What does it cost to align the spins of Gd³³⁺?

Gd³³⁺ (gallium-like gadolinium) has 31 electrons and a fixed nucleus, with H = Σᵢ(−½∇ᵢ² − 64/rᵢ) + W (continuum, nonrelativistic, atomic units), where W sums 1/rᵢⱼ over 465 pairs. Bound the lowest energy E(S) at total spin S = 1/2, 5/2, 11/2, 15/2, 19/2, 21/2, 23/2, 29/2 and 31/2, and compare it with the ground state's, E₀.

Bounds, including those on the percentage cost of full polarization, are rounded outwards (lower ones down, upper ones up). Gaps and percentages come from the printed numbers.

The Hartree–Fock determinant [Ar] 3d¹⁰ 4s² 4p ²P° gives E₀ ≤ −10220. A multiplet of spin S or more has a component with 31/2 + S electrons up and 31/2 − S down, which fill levels separately. Without W, shell n holds n² of each at −2048/n²:

S | up, by shell | down, by shell | Σ 1/(2n²) | E(S) ≥
1/2 | 1 + 4 + 9 + 2 | 1 + 4 + 9 + 1 | 99/32 | −12672
5/2 | 1 + 4 + 9 + 4 | 1 + 4 + 8 | 221/72 | −12573
11/2 | 1 + 4 + 9 + 7 | 1 + 4 + 5 | 863/288 | −12274
15/2 | 1 + 4 + 9 + 9 | 1 + 4 + 3 | 283/96 | −12075
19/2 | 1 + 4 + 9 + 11 | 1 + 4 + 1 | 835/288 | −11876
21/2 | 1 + 4 + 9 + 12 | 1 + 4 | 23/8 | −11776
23/2 | 1 + 4 + 9 + 13 | 1 + 3 | 89/32 | −11392
29/2 | 1 + 4 + 9 + 16 | 1 | 5/2 | −10240
31/2 | 1 + 4 + 9 + 16 + 1 | 0 | 101/50 | −8274

This already excludes S = 31/2 for the ground state. Smearing the 31 electrons to Gaussians of width s lowers their repulsion, and their difference from a screening charge (charges q shaped like exp(−r²/a²)) has a positive Coulomb energy. Dropping that square gives Onsager's inequality W ≥ Σᵢu(rᵢ) − D, with u(r) = maxₛ[Σq erf(r/√(a² + s²))/r − 1/(√(2π)s)] and D = ΣΣqq′/√(π(a² + a′²)). That leaves independent electrons, whose lowest levels we add up. In −½∇² − 64/r + u with no condition on the spin, (q, a) = (1.7, 0.023), (5.9, 0.066), (16.9, 0.18), (6.4, 0.38) gives D ≤ 2296.96 and, per electron, the lower bounds 1s² −1799.69, 2s² −330.92, 2p⁶ −318.74, 3s² −109.24, 3p⁶ −103.71, 3d¹⁰ −93.30, 4s² −52.01, 4p −49.65, so E₀ ≥ −8101.07 − 2296.96 ≥ −10399.

Refitting the screening for each S, and taking a determinant of that spin, brackets each excitation energy:

S | determinant | E(S) ≤ | E(S) ≥ | E(S) − E₀
1/2 | [Ar] 3d¹⁰ 4s² 4p | −10220 | −10399 | 0 to 179
5/2 | [Ar] 3d⁹ 4s 4p³ | −10177 | −10352 | 0 to 222
11/2 | [Ar] 3d⁶ 4s 4p³ 4d³ | −10035 | −10201 | 19 to 364
15/2 | [Ne] 3s² 3p⁵ 3d⁵ 4s 4p³ 4d⁵ | −9926 | −10085 | 135 to 473
19/2 | [Ne] 3s² 3p³ 3d⁵ 4s 4p³ 4d⁵ 4f² | −9798 | −9948 | 272 to 601
21/2 | [Ne] 3s 3p³ 3d⁵ 4s 4p³ 4d⁵ 4f³ | −9728 | −9874 | 346 to 671
23/2 | 1s² 2s² 2p⁵ 3s 3p³ 3d⁵ 4s 4p³ 4d⁵ 4f⁴ | −9442 | −9579 | 641 to 957
29/2 | 1s² 2s 2p³ 3s 3p³ 3d⁵ 4s 4p³ 4d⁵ 4f⁷ | −8543 | −8651 | 1569 to 1856
31/2 | 1s 2s 2p³ 3s 3p³ 3d⁵ 4s 4p³ 4d⁵ 4f⁷ 5s | −6727 | −6812 | 3408 to 3672

Here are the certificates for four of these rows. For S = 5/2, (q, a) = (1.7, 0.023), (6, 0.066), (16, 0.18), (7.2, 0.39) and D ≤ 2248.20 (the unrounded sum of self-energies near 50.1, 218, 567, 53.0 and cross terms near 165, 169, 35.4, 565, 123, 303). For S = 11/2, (q, a) = (1.7, 0.023), (5.8, 0.065), (13.2, 0.17), (10.3, 0.41) and D ≤ 2108.49 (the unrounded sum of self-energies near 50.1, 206, 409, 103 and cross terms near 161, 148, 48.1, 475, 162, 346). For S = 21/2, (q, a) = (1.7, 0.023), (6.1, 0.068), (8.9, 0.16), (14.2, 0.4) and D ≤ 1927.93 (the unrounded sum of self-energies near 50.1, 218, 198, 201 and cross terms near 163, 106, 68.0, 352, 241, 331). For S = 31/2, (q, a) = (1.7, 0.037), (5.3, 0.1), (12.1, 0.25), (11.9, 0.45) and D ≤ 1478.91 (the unrounded sum of self-energies near 31.2, 112, 234, 126 and cross terms near 95.3, 91.8, 50.6, 269, 154, 316). Lower bounds on the filled levels:

subshell | S = 5/2 | S = 11/2 | S = 21/2 | S = 31/2
1s | 1↑ 1↓ −1801.87 | 1↑ 1↓ −1808.97 | 1↑ 1↓ −1820.76 | 1↑ −1884.35
2s | 1↑ 1↓ −333.10 | 1↑ 1↓ −339.56 | 1↑ 1↓ −348.60 | 1↑ −378.14
2p | 3↑ 3↓ −320.96 | 3↑ 3↓ −327.63 | 3↑ 3↓ −337.18 | 3↑ −371.79
3s | 1↑ 1↓ −110.50 | 1↑ 1↓ −114.25 | 1↑ −119.11 | 1↑ −128.86
3p | 3↑ 3↓ −105.04 | 3↑ 3↓ −109.00 | 3↑ −114.18 | 3↑ −125.26
3d | 5↑ 4↓ −94.85 | 5↑ 1↓ −99.39 | 5↑ −105.36 | 5↑ −118.13
4s | 1↑ −52.45 | 1↑ −53.69 | 1↑ −55.39 | 1↑ −58.42
4p | 3↑ −50.10 | 3↑ −51.39 | 3↑ −53.17 | 3↑ −56.52
4d | empty | 3↑ −47.35 | 5↑ −49.28 | 5↑ −52.83
4f | empty | empty | 3↑ −44.77 | 7↑ −47.69
5s | empty | empty | empty | 1↑ −33.01

So E(5/2) ≥ −8103.34 − 2248.20 ≥ −10352, E(11/2) ≥ −8091.59 − 2108.49 ≥ −10201, E(21/2) ≥ −7945.86 − 1927.93 ≥ −9874 and E(31/2) ≥ −5332.12 − 1478.91 ≥ −6812. As −10201 > −10220, every ground state of Gd³³⁺ has S ≤ 9/2. S = 5/2 is not excluded: its determinant is 43 above the best one, but its gap is 175. Between neighbouring rows the bounds prove E(21/2) < E(23/2), E(23/2) < E(29/2) and E(29/2) < E(31/2).

Each gap, split by evaluating the steps in the determinant, against its exchange energy X (uncertified):

S | gap | smearing loss | dropped square | the rest | X | gap/X
1/2 | 179 | 79 | 98 | 2 | 191 | 0.94
5/2 | 175 | 77 | 96 | 2 | 189 | 0.93
11/2 | 166 | 73 | 91 | 2 | 184 | 0.90
15/2 | 159 | 69 | 88 | 2 | 182 | 0.87
19/2 | 150 | 65 | 84 | 1 | 181 | 0.83
21/2 | 146 | 63 | 81 | 2 | 182 | 0.80
23/2 | 137 | 59 | 76 | 2 | 177 | 0.77
29/2 | 108 | 45 | 61 | 2 | 169 | 0.64
31/2 | 85 | 31 | 52 | 2 | 153 | 0.56

From S = 1/2 to 31/2 the antiparallel pairs, which no Fermi hole keeps apart, go from 240 to 0, and the smearing loss from 41% to 20% of X. Full polarization costs between 33.3% and 35.4% of the total binding energy.